Bounds on ground-state correlations in the spinless t–V model on a chain with hexagons and five sites per cell at n = 2/5

Spinless fermions move on an infinite one-dimensional lattice with sites A, B, C, D and E in each cell. Each cell's bonds, with the far end's cell offset in brackets, are of four types:
  α: A–C, B–D
  β: A–E, D–E
  γ: B–B(1), C–C(1)
  δ: D–A(1)
Coordination numbers are 3 for A, B, C and D, and 2 for E.

  H = Σ_bonds [−t T_ij + V n_i n_j],

with T_ij = c†_i c_j + h.c. and n_i = c†_i c_i. Here t = 1 and V = −1. There are n = 2/5 fermions per site, or 2 per cell, and e is the ground-state energy per site. What can be proved about ⟨n(D0) n(E0)⟩ and ⟨T(B0,B1)⟩ and about other local means, in any ground state averaged over the translations and point symmetries of H? Sites are named by position, so B1 is site B of cell 1.

Bounds and proved ranges are rounded outwards (lower ends down, upper ends up). Percentages and ratios come from the printed numbers.

The state's expectation values (moments) have the given density, and obey four more kinds of constraint. Minimizing and maximizing a mean over all symmetric moments that do so is a semidefinite program, whose dual certifies the range.

Positivity: ⟨O†O⟩ ≥ 0 for every O on one bond, and for all linear combinations of the following. Operators are taken from windows: those of radius 0 to 4, counted in bonds, around the site B0 hold 1, 4, 10, 19 and 29 sites. The largest supplies c_i. That of radius 2 supplies n_i; c†_i c_j; c_i c_j; ñ_i c_j. Here a pair i, j is a bond; ñ_i = n_i − ½. Adjoints are included. These involve 552 moments and give e ≥ −0.8899.

Energy: a ground state lies below every trial state. Uncorrelated sites, filled at random, have energy −0.224. A Hartree–Fock state with about equal densities on equivalent sites gives e ≤ −0.8394. Matrix-product states of bond dimension 16, 40 and 100 give e ≤ −0.8412, −0.8481 and −0.8489. So the moments' energy is held below −0.8489.

Stationarity: ⟨[H, O]⟩ = 0 for every number-conserving O. A search among O of low degree gave 28 independent equations with no new moments, raising the bound to −0.8894. Examples follow.
O = c†_i c_j − h.c., with i = E1, j = A1, gives after merging equivalent terms
  −2⟨n(A1)⟩ + 2⟨n(E1)⟩ − ⟨T(A1,D1)⟩ + ⟨T(C1,E1)⟩ + ⟨T(D0,E1)⟩ + ⟨n(C1) T(A1,E1)⟩ − ⟨n(A1) T(D1,E1)⟩ + ⟨n(D0) T(A1,E1)⟩ = 0.
From the best trial state's unrounded means these terms are about −0.86, 0.57, −0.11, 0.09, 0.13, 0.20, −0.20 and 0.18, which cancel to two decimals. Without stationarity, the moments found at the lowest and highest ⟨n(D0) n(E0)⟩ make it 0.01 and 0.25.
O = c†_i c_j − h.c., with i = C1, j = A1, gives after merging equivalent terms
  −2⟨n(A1)⟩ + 2⟨n(C1)⟩ + ⟨T(C1,E1)⟩ − ⟨T(A1,C2)⟩ − ⟨T(C0,A1)⟩ + ⟨T(D0,C1)⟩ + ⟨n(E1) T(A1,C1)⟩ − ⟨n(C2) T(A1,C1)⟩ − ⟨n(C0) T(A1,C1)⟩ + ⟨n(D0) T(A1,C1)⟩ = 0.
From the best trial state's unrounded means these terms are about −0.85586, 0.86158, 0.08869, −0.04051, −0.01112, 0.06338, 0.11238, −0.18874, −0.19609 and 0.18229, with sum 0.01600. Without stationarity, the moments found at the lowest and highest ⟨n(D0) n(E0)⟩ make it 0.06 and −0.23.
O = c†_i c_j − h.c., with i = B2, j = B1, gives after merging equivalent terms
  −⟨T(B1,D2)⟩ + ⟨T(D1,B2)⟩ + ⟨n(D1) T(B1,B2)⟩ − ⟨n(D2) T(B1,B2)⟩ + ⟨n(B0) T(B1,B2)⟩ − ⟨n(B2) T(B0,B1)⟩ = 0.
From the best trial state's unrounded means these terms are about −0.04051, 0.01112, 0.21274, −0.20587, 0.19132 and −0.19204, with sum −0.02324.

Stability: the state is a ground state of H − μN for some chemical potential μ, so ⟨O†[H − μN, O]⟩ ≥ 0. This is imposed for linear combinations of one-site operators from the window of radius 2. Since μ is unknown, they have to conserve N. For Hermitian O it is the sum rule ⟨[O, [H, O]]⟩ ≥ 0:
  O = n(D0) gives ⟨T(B0,D0)⟩ + ⟨T(D0,E0)⟩ + ⟨T(D0,A1)⟩ ≥ 0.

The table has the proved ranges as constraints are added, and then as some are weakened again.
constraints | ⟨n(D0) n(E0)⟩ | ⟨T(B0,B1)⟩ | seconds
single bonds and energy | 0.000 to 0.524 | −0.232 to 1.000 | 0.1
positivity and energy | 0.000 to 0.252 | 0.233 to 0.616 | 1
+ stationarity | 0.000 to 0.226 | 0.261 to 0.592 | 1
+ stability | 0.000 to 0.226 | 0.261 to 0.592 | 1
all four, with the mean-field ceiling −0.8394 | 0.000 to 0.246 | 0.229 to 0.600 | 1
no energy ceiling | 0.000 to 0.597 | −0.095 to 0.648 | 0.9
no energy ceiling and no stability | 0.000 to 0.597 | −0.648 to 0.648 | 0.8
For ⟨n(D0) n(E0)⟩, stationarity narrows the range by 10%. With no ceiling it is 2.6 times as wide. For ⟨T(B0,B1)⟩, stationarity narrows the range by 14%. With no ceiling it is 2.2 times as wide, and there stability cuts 43% of the range.

With all constraints, the proved ranges are these, beside uncertified values.
mean | bonds apart | proved range | best trial state | mean field
⟨n(E0)⟩ | 0 | 0.124 to 0.478 | 0.283 | 0.273
⟨n(D0)⟩ | 0 | 0.332 to 0.523 | 0.428 | 0.431
⟨n(B0)⟩ | 0 | 0.285 to 0.567 | 0.431 | 0.433
⟨T(B0,B1)⟩ | 1 | 0.261 to 0.592 | 0.488 | 0.506
⟨T(D0,E0)⟩ | 1 | 0.248 to 0.626 | 0.484 | 0.491
⟨T(B0,D0)⟩ | 1 | 0.261 to 0.649 | 0.449 | 0.472
⟨T(D0,A1)⟩ | 1 | 0.153 to 0.684 | 0.506 | 0.518
⟨T(B0,D1)⟩ | 2 | −0.205 to 0.254 | 0.041 | 0.027
⟨T(B0,B2)⟩ | 2 | −0.268 to 0.352 | 0.099 | 0.109
⟨n(D0) n(E0)⟩ | 1 | 0.000 to 0.226 | 0.079 | 0.057
⟨n(B0) n(D0)⟩ | 1 | 0.071 to 0.265 | 0.156 | 0.131
⟨n(D0) n(A1)⟩ | 1 | 0.015 to 0.313 | 0.139 | 0.119
⟨n(B0) n(B1)⟩ | 1 | 0.033 to 0.337 | 0.145 | 0.123
⟨n(B0) n(E0)⟩ | 2 | 0.000 to 0.263 | 0.116 | 0.115
⟨n(B0) n(B2)⟩ | 2 | 0.013 to 0.394 | 0.176 | 0.184
⟨n(E0) n(A1)⟩ | 2 | 0.000 to 0.314 | 0.111 | 0.113

The ranges exclude none of the mean-field values. The energy itself is known to 6.5% of the 0.6249 gained over the uncorrelated sites: −0.8894 ≤ e ≤ −0.8489.